Certified correlations of the spin-1 Heisenberg branched chain with biquadratic exchange

Each cell n ∈ ℤ has spins aₙ, bₙ and cₙ of length 1 (ħ = 1), and

H = Σₙ [aₙ·cₙ + cₙ·aₙ₊₁ + aₙ·bₙ + (aₙ·cₙ)² + (cₙ·aₙ₊₁)² + (aₙ·bₙ)²].

Bound the mean of O = cₙ·aₙ₊₁, averaged over n, in every ground state, and then other correlations.

Bounds are rounded outwards (lower ones down, upper ones up). Widths come from the printed bounds.

The spectrum of O runs from −2 to 1. A matrix-product state of bond dimension χ = 48 has energy at most U = 1.096 per cell. A ground state of H is a trial state for H + tΣₙO, so if that operator's energy is at least L(t), then t⟨O⟩ ≥ L(t) − U.

For t = 2, that operator is the sum of the translates of

K = a₂·c₂ + 3 c₁·a₂ + a₂·b₂ + (a₂·c₂)² + (c₁·a₂)² + (a₂·b₂)².

The lowest sectors of K begin at 0.298 for total spin 0, −1 for 1 and −0.416 for 2. So ⟨O⟩ ≥ (−1 − 1.096)/2 ≥ −1.048.

For t = −0.5, take

K = a₂·c₂ + 0.5 c₁·a₂ + a₂·b₂ + (a₂·c₂)² + (c₁·a₂)² + (a₂·b₂)².

The lowest sectors of K begin at 1.1737 for total spin 1, 2.269 for 2 and 2.086 for 3. The lowest is a root of 4λ³ − 44λ² + 139λ − 109. So ⟨O⟩ ≤ (1.173 − 1.096)/(−0.5) ≤ −0.154.

Averaged over translations, any state's density matrix on the consecutive sites c₁, a₂, b₂, c₂, a₃, b₃, c₃ (written c₁…c₃) has equal marginals on its first and last four spins. Minimizing the energy over all such matrices, at round values of t picked with hindsight from the optimization below, gives:

t | L(t) | ⟨O⟩
−0.5 | 1.214 | ≤ −0.236
−0.2 | 1.1525 | ≤ −0.282
−0.1 | 1.1086 | ≤ −0.126
0.2 | 0.9047 | ≥ −0.957
0.5 | 0.630 | ≥ −0.932
1 | 0.153 | ≥ −0.943

With t optimized for each side, and shown rounded, the interval closes as follows. Each row rests on separate certificates, which are not printed. Widths are fractions of the operator's spectral range.

best cluster tried of each length, by L(0) | L(0) | best t (lower, upper) | ⟨O⟩ | width | time
c₁…c₂ | 0.99999 | 2.94, −0.532 | −1.033 to −0.156 | 29% | 0.07 s
b₁…c₂ | 0.99999 | 1.89, −0.48 | −1.017 to −0.188 | 28% | 0.1 s
a₁…c₂ | 0.99999 | 0.857, −0.46 | −0.962 to −0.197 | 26% | 0.3 s
c₁…c₃ | 1.050 | 0.447, −0.2376 | −0.932 to −0.286 | 22% | 2 s

Without any U, c₁…c₃ allows −2 to 1; with U = 3.00001 (χ = 1), −1.656 to 0.947; with U = 1.643 (χ = 2), −1.187 to 0.390; with U = 1.228 (χ = 4), −1.028 to 0.004; with U = 1.127 (χ = 8), −0.973 to −0.184.

The same method bounds other means. The last two columns, from the density matrix that gives L(0) and from the trial state, are uncertified.

operator | spectral range | proved on c₁…c₃ | width | at L(0) | trial state
aₙ·cₙ | 3 | −0.932 to −0.286 | 22% | −0.631 | −0.865
cₙ·aₙ₊₁ | 3 | −0.932 to −0.286 | 22% | −0.631 | −0.384
aₙ·bₙ | 3 | −1.008 to −0.707 | 10% | −0.951 | −0.929
(aₙ·cₙ)² | 3 | 1.013 to 1.301 | 9.6% | 1.123 | 1.045
(cₙ·aₙ₊₁)² | 3 | 1.013 to 1.301 | 9.6% | 1.123 | 1.205
(aₙ·bₙ)² | 3 | 1 to 1.146 | 4.9% | 1.016 | 1.024
bₙ·cₙ | 3 | −0.945 to 0.271 | 41% | −0.491 | −0.905
(bₙ·cₙ)² | 3 | 1.008 to 1.533 | 18% | 1.170 | 1.032
bₙ·aₙ₊₁ | 3 | −0.189 to 0.366 | 19% | 0.101 | 0.177

The signs of ⟨bₙ·cₙ⟩ and ⟨bₙ·aₙ₊₁⟩ stay open.